Confining the equilibrium size of ¹A₁ in two electrons on charges 1/2, 1, 1/2, 1/2 and 1/2 (centred tetrahedron)

Two electrons move in the continuum around fixed point charges: X(2), X(3), X(4) and X(5) form a regular tetrahedron, at a distance R from X(1) at its centre. In atomic units Ĥ = h₁ + h₂ + 1/r₁₂ + C/R, with h = −∇²/2 − (1/2)/r_X(1) − 1/r_X(2) − (1/2)/r_X(3) − (1/2)/r_X(4) − (1/2)/r_X(5). Here C/R is the centres' exact repulsion, so C is 3·(1/4)/1 + (1/2)/1 + 3·(1/4)/1.633 + 3·(1/2)/1.633 ≈ 2.628. The point group is C3v, with X(1) at (0, 0, 0.17)R, X(2) at (0, 0, −0.83)R and X(3) at (0.94, 0, 0.50)R and the others placed by symmetry. E(R) is the lowest level in ¹A₁ (totally symmetric). Where is its minimum, with the shape held fixed?

Bounds are rounded outwards (lower ones down, upper ones up), C is rounded down in the bound for small R, and each chord's constant term comes from its rounded slope. Gaps and percentages come from the printed numbers, and the gaps are rounded up.

At each size, h is replaced by certified lower bounds on its levels, and 1/r₁₂ by the smaller (Q r₁₂ Q)⁻¹ on a set Q of orbital pairs. That is Bazley's lower bound on E, and it also gives a ρ below the next level. A normalized ψ of K correlated Gaussians gives the upper bound λ, with residual r = (Ĥ − λ)ψ. For a shift c that makes Ĥ + c positive, (Ĥ − E)(Ĥ − ρ)/(Ĥ + c) ≥ 0. This weighted form of Temple's inequality puts E within the gap μ(ρ + c)/(ρ − λ) of λ, for a certified μ ≥ ⟨r|(Ĥ + c)⁻¹|r⟩, rounded up far enough to cover the rounding of λ. An uncertified scan with a small basis locates the well and guides the choice of sizes. At R = 1.77, where ρ = −0.419 and c = 2.876:

K | λ | weighted gap
8 | −0.8092 | 0.0143·2.457/0.3902 ≤ 0.0901
16 | −0.8148 | 0.00305·2.457/0.3958 ≤ 0.0190
32 | −0.81589 | 0.000566·2.457/0.39689 ≤ 0.00351
64 | −0.816098 | 7.20×10⁻⁵·2.457/0.397098 ≤ 0.000446
128 | −0.8161227 | 8.59×10⁻⁶·2.457/0.3971227 ≤ 0.0000532

The well's lowest upper bound is U = −0.8161227, at R = 1.77. Other sizes, each with its own c, can do with fewer Gaussians where they lie well above that:

R | Bazley | ρ | K | λ | weighted gap | best lower bound L | seconds
0.9 | −0.5809 | 0.268 | 16 | −0.5466 | 0.00249·3.649/0.8146 ≤ 0.0112 | −0.5578 | 11
1.45 | −0.8185 | −0.298 | 64 | −0.800336 | 6.80×10⁻⁵·2.79/0.502336 ≤ 0.000378 | −0.800714 | 24
1.68 | −0.8348 | −0.393 | 128 | −0.8152069 | 8.57×10⁻⁶·2.503/0.4222069 ≤ 0.0000509 | −0.8152578 | 67
1.738 | −0.8346 | −0.411 | 128 | −0.8160243 | 8.44×10⁻⁶·2.478/0.4050243 ≤ 0.0000517 | −0.8160760 | 73
1.77 | −0.8342 | −0.419 | 128 | −0.8161227 | 8.59×10⁻⁶·2.457/0.3971227 ≤ 0.0000532 | −0.8161759 | 76
1.8 | −0.8337 | −0.427 | 128 | −0.8160148 | 9.37×10⁻⁶·2.454/0.3890148 ≤ 0.0000592 | −0.8160740 | 69
1.87 | −0.8317 | −0.443 | 128 | −0.8151113 | 9.10×10⁻⁶·2.432/0.3721113 ≤ 0.0000595 | −0.8151708 | 70
2.15 | −0.8185 | −0.491 | 64 | −0.805351 | 8.78×10⁻⁵·2.407/0.314351 ≤ 0.000673 | −0.806024 | 22
3.1 | −0.7655 | −0.558 | 64 | −0.75620 | 9.37×10⁻⁵·2.495/0.19820 ≤ 0.00118 | −0.75738 | 21
6 | −0.6888 | −0.597 | 8 | −0.6800 | 0.00665·2.806/0.0830 ≤ 0.2249 | −0.6888 | 19
13 | −0.6497 | −0.621 | 8 | −0.6459 | 0.00350·2.997/0.0249 ≤ 0.4213 | −0.6497 | 7.6

Scaling lengths by R turns R²Ĥ into a kinetic energy plus R times a fixed potential, so R²E is concave and lies above its chords. Between sizes a and b, R²(E − U) is therefore at least its own chord less |U|(R − a)(b − R). Give each size with L > U the reach w = R√((L − U)/|U|), rounded down. By Cauchy–Schwarz, E stays above U between two sizes whose reaches add up to more than the step between them:

R | L − U | w | w + next w, against the step
0.9 | 0.2583227 | 0.506 | 0.705 > 0.55
1.45 | 0.0154087 | 0.199 | 0.2536 > 0.23
1.68 | 0.0008649 | 0.0546 | 0.0677 > 0.058
1.738 | 0.0000467 | 0.0131 | —
1.77 | −0.0000532 | no reach | —
1.8 | 0.0000487 | 0.0139 | 0.0777 > 0.07
1.87 | 0.0009519 | 0.0638 | 0.3028 > 0.28
2.15 | 0.0100987 | 0.239 | 1.07 > 0.95
3.1 | 0.0587427 | 0.831 | 3.191 > 2.9
6 | 0.1273227 | 2.36 | 8.23 > 7
13 | 0.1664227 | 5.87 | —

For small R, uniting the centres and dropping the electrons' repulsion (1s², charge 3) gives E ≥ −9 + 2.6278/R, which is at least −0.25 up to R = 0.3. Its reach there is 0.249, and 0.755 > 0.6 joins it to R = 0.9. Over R ≤ 13, then, E is lowest between R = 1.738 and 1.8 (±1.8%), which proves a local minimum. The chords there, rounded down to R²E ≥ 2.5274606 − 2.8725752R and 2.5808572 − 2.9027428R, keep E above −0.816204 and −0.816194, so that minimum is in [−0.816204, −0.8161227]. Reaching R = 13 from there costs at least 0.1664227. The minimum is between 0.1911227 and 0.191204 below separated centres with one 1s electron on a charge 1 and one 1s electron on a charge 1/2 (−1/2 − 1/8 = −0.625), a depth known to ±0.021%. Other ways of breaking up, or of changing shape, may lie lower. Bazley's bounds alone first exceed U at R = 0.9 and 3.1, going outwards.